Two-mode Rabi model with a Kerr term: can a converged truncation be trusted?

A doublet (σz = ±1, σ₊ = σ₋† = |↑⟩⟨↓|) couples to untruncated oscillators a and b. In units of a's quantum,
H = a†a + b†b + 10σz + 0.0005a†²a² + 1.1(ab + a†b†)(σ₊ + σ₋).
Among the states that H connects to |0,0,↓⟩ (no quanta in a, none in b), the lowest level seems to settle when a few are kept. Is that plateau the sector's ground energy?

Bounds are rounded outwards (lower ones down, upper ones up). Gaps and percentages come from the printed numbers.

abσ₊ annihilates |0,0,↓⟩, and a†b†σ₊ and a†b†σ₋ alternately generate |0,0,↓⟩, |1,1,↑⟩, |2,2,↓⟩, |3,3,↑⟩, |4,4,↓⟩, …. In this chain d(n) = ⟨n|H|n⟩ and β(n) = ⟨n−1|H|n⟩², counting sites from 0.
|2j,2j,↓⟩: d(2j) = 2j + 2j − 10 + 0.0005(2j)(2j−1) = 0.002j² + 3.999j − 10, β(2j) = 1.21(2j)².
|2j+1,2j+1,↑⟩: d(2j+1) = (2j+1) + (2j+1) + 10 + 0.0005(2j+1)(2j) = 0.002j² + 4.001j + 12, β(2j+1) = 1.21(2j+1)².
Thus d = −10, 12, −5.999, 16.003, −1.994, 20.01, 2.015, 24.021, … and β = 0, 1.21, 4.84, 10.89, 19.36, 30.25, 43.56, 59.29, ….

Cut after sites 1, 2, 3, 4, 6 and 8, the chain gives the upper bounds −10.05486318, −10.05799025, −10.05837161, −10.05841556, −10.05842381 and −10.05842409.

Further along, a flat wave of alternating sign has about this energy:
n | (d(n) + d(n+1))/2 | β(n+1) | β(n+2) | mean d minus both √β
2 | 5.002 | 10.89 | 19.36 | −2.70
4 | 9.008 | 30.25 | 43.56 | −3.09
10 | 21.05 | 146.41 | 174.24 | −4.25
20 | 41.2 | 533.61 | 585.64 | −6.10
40 | 81.8 | 2034.01 | 2134.44 | −9.50
100 | 206 | 12343.21 | 12588.84 | −17.3
200 | 421 | 48885.21 | 49372.84 | −22.3
400 | 881 | 194569.21 | 195540.84 | −2.30

For any weight q > 0, a link can lower the energy by at most qψ(n)² + (β/q)ψ(n−1)², by a completed square. So H ≥ diag R, with R(n) = d(n) − q(n) − β(n+1)/q(n+1) and q(0) = 0. The weights q(2j) = 1.1(2j) and q(2j+1) = 1.1(2j+1) give
R(2j) = 0.002j² + 3.999j − 10 − 1.1(2j) − 1.1(2j+1) = 0.002j² − 0.401j − 11.1,
R(2j+1) = 0.002j² + 4.001j + 12 − 1.1(2j+1) − 1.1(2j+2) = 0.002j² − 0.399j + 8.7.
So the lowest energy is E ≥ R(200) = −31.2.

Now keep up to 343 sites exact. Positive Schur pivots on those sites prove each lower bound. With S = d(0) − E ≈ 11.0:
last site kept | lower (pivots) | upper (chain cut there) | gap/S | time
42 | −31.2 (tail) | −10.0 | 1.9 | 7 ms
82 | −31.2 (tail) | −12.0 | 1.7 | 9 ms
137 | −31.2 (tail) | −17.3 | 1.3 | 10 ms
200 | −31.2 (tail) | −20.3 | 0.99 | 20 ms
269 | −28.79 (tail) | −20.98 | 0.71 | 30 ms
342 | −20.9833936338 | −20.9833936336 | 1.8e-11 | 30 ms
(tail): set by the least R further out.

So the plateau is misleading: E lies at least 10.92 below −10.05842409. The last trial state peaks on site 198, |198,198,↓⟩, with ⟨a†a⟩ ≈ 199, ⟨b†b⟩ ≈ 199 and ⟨σz⟩ ≈ −0.023, where the chain cut after site 8 has ⟨a†a⟩ ≈ 0.00502, ⟨b†b⟩ ≈ 0.00502 and ⟨σz⟩ ≈ −0.994 (uncertified). The first bound is short by 93% of S.